SU(4) electrons at fillings 1/3, 2/3 and 5/2 of graphene's N = 1 Landau level, with Rytova–Keldysh screening

Electrons with four degenerate flavours on the infinite plane are confined to graphene's N = 1 Landau level, with ν particles per flux quantum. Lengths are in magnetic lengths ℓ, and energies in e²/ℓ. The sheet is polarizable, with screening length 1. The pair potential is v(r) = ∫₀^∞ exp(−z) dz/√(r² + z²), with transform v̂(k) = 2π/(k(1 + k)). The level's form factor is F = 1 − (1/4)x, with x = k². We bound ε, the least interaction energy per particle less the uniform mean field, over all flavour states, in this projected model.

Bounds are rounded outwards: lower ones and their terms down, and upper ones (the trial states' energies) up. Gaps and percentages come from the printed numbers.

The guiding centres Rⱼ have a structure factor s = ⟨|Σⱼ exp(ik·Rⱼ)|²⟩/N ≥ 0, averaged over angles and without the mean density's peak. Write x = k² and [f] = ∫s f exp(−x/2) dx. A particle has on average aₘ = 2ν − 2(−1)ᵐ + [Lₘ] ≥ 0 partners of relative angular momentum m, with Laguerre's Lₘ(x). Swapping a pair's flavours gives −(−1)ᵐ, so the SU(4) generators' structure factor, also nonnegative, has moments [Lₘ]′ = 15/2 − (5/4)aₘ for even m and −15/2 + (3/4)aₘ for odd m. Pairs of holes can't be negative in number either, so aₘ ≥ 20 − 40/ν for odd m and 12 − 24/ν for even m. With U = (1 − (1/4)x)² v̂/(4π), ε = ε₀ + [U]/2, where ε₀ = −½∫U exp(−x/2) dx = −0.29549, rounded down. Since s ≥ 0, any W ≤ U has [W] ≤ [U], and any Y ≥ 0 has [Y] ≥ 0. A certificate is a W whose moment the constraints bound from below. Interval arithmetic proves each inequality for all x > 0.

ν = 1/3.
W = 0.090075L₀ + 0.04L₁ + 0.0158L₂ + 0.003L₃ = 0.148875 − 0.0806x + 0.0248x²/2 − 0.003x³/6 ≤ U
Y = 0.0001L₀ ≥ 0

x | 0.5 | 1 | 2.5 | 4 | 7 | 9.5 | 15
U | 0.3171 | 0.1406 | 0.0172 | 0 | 0.0292 | 0.0751 | 0.2004
W | 0.1116 | 0.0802 | 0.0171 | −0.0071 | 0.0208 | 0.0736 | 0.0424
Y | 0.0001 | 0.0001 | 0.0001 | 0.0001 | 0.0001 | 0.0001 | 0.0001

So [W] − [Y]′ = 0.125 − 0.29775ν + 0.0902a₀ + 0.04a₁ + 0.0158a₂ + 0.003a₃, and ε ≥ −0.29549 + 0.01287 = −0.28262.

ν = 2/3. No short certificate was found that gains much.

ν = 5/2. No short certificate was found that gains much.

Upper bounds come from Hartree–Fock states with full flavours and one partly filled. Uniform occupation f of a flavour gives its particles fε₀.

State | ν = 1/3 | ν = 2/3 | ν = 5/2
uniform occupation | −0.0984 | −0.1969 | −0.2659
stripes | −0.2324 (period 4.6) | −0.2639 (period 4.6) | −0.2867 (period 4.3)
triangular Wigner crystal | −0.2535 | −0.2744 (of holes) | −0.2882
triangular crystal of 2-particle bubbles | −0.2316 | −0.2635 (of holes) | −0.2876
triangular crystal of 3-particle bubbles | −0.2012 | −0.2483 (of holes) | −0.2857

Optimized lower bounds follow, first from the pair constraints up to a given m, and last with one group of them left out.

Constraints | ν = 1/3 | ν = 2/3 | ν = 5/2 | Time
s ≥ 0 alone | −0.2955 | −0.2955 | −0.2955 | –
m ≤ 1 | −0.2911 | −0.2955 | −0.2955 | 0.04 s
m ≤ 3 | −0.2821 | −0.2955 | −0.2955 | 0.05 s
m ≤ 5 | −0.2821 | −0.2955 | −0.2955 | 0.06 s
m ≤ 7 | −0.2821 | −0.2955 | −0.2955 | 0.09 s
m ≤ 11 | −0.2819 | −0.2955 | −0.2955 | 0.2 s
m ≤ 15 | −0.2818 | −0.2955 | −0.2955 | 0.2 s
m ≤ 19 | −0.2818 | −0.2955 | −0.2955 | 0.2 s
m ≤ 19 without aₘ ≥ 0 | −0.2955 | −0.2955 | −0.2955 | –
m ≤ 19 without the flavour channel | −0.2818 | −0.2955 | −0.2955 | –
m ≤ 19 without hole pairs | – | – | −0.2955 | –

With gaps relative to the best trial energy:
At ν = 1/3, −0.2818 ≤ ε ≤ −0.2535 (11%); at maximal polarization, the pair constraints of the one partly filled flavour give ε ≥ −0.2809.
At ν = 2/3, −0.2955 ≤ ε ≤ −0.2744 (7.7%); at maximal polarization, the pair constraints of the one partly filled flavour give ε ≥ −0.2882.
At ν = 5/2, −0.2955 ≤ ε ≤ −0.2882 (2.5%); at maximal polarization, the pair constraints of the one partly filled flavour give ε ≥ −0.2952.

The first amplitudes at the relaxations' optima are uncertified, and 0 means under 0.0005. They're left out for ν = 2/3 and ν = 5/2.

m | 0 | 1 | 2 | 3 | 4 | 5 | 6 | 7
pseudopotential Vₘ | 0.513 | 0.394 | 0.321 | 0.269 | 0.237 | 0.214 | 0.197 | 0.183
ν = 1/3: aₘ with pair constraints | 0 | 0 | 0 | 0 | 0.49 | 5.36 | 0.12 | 0
in the best trial state | 0 | 0.28 | 0 | 1.40 | 0 | 2.08 | 0 | 1.52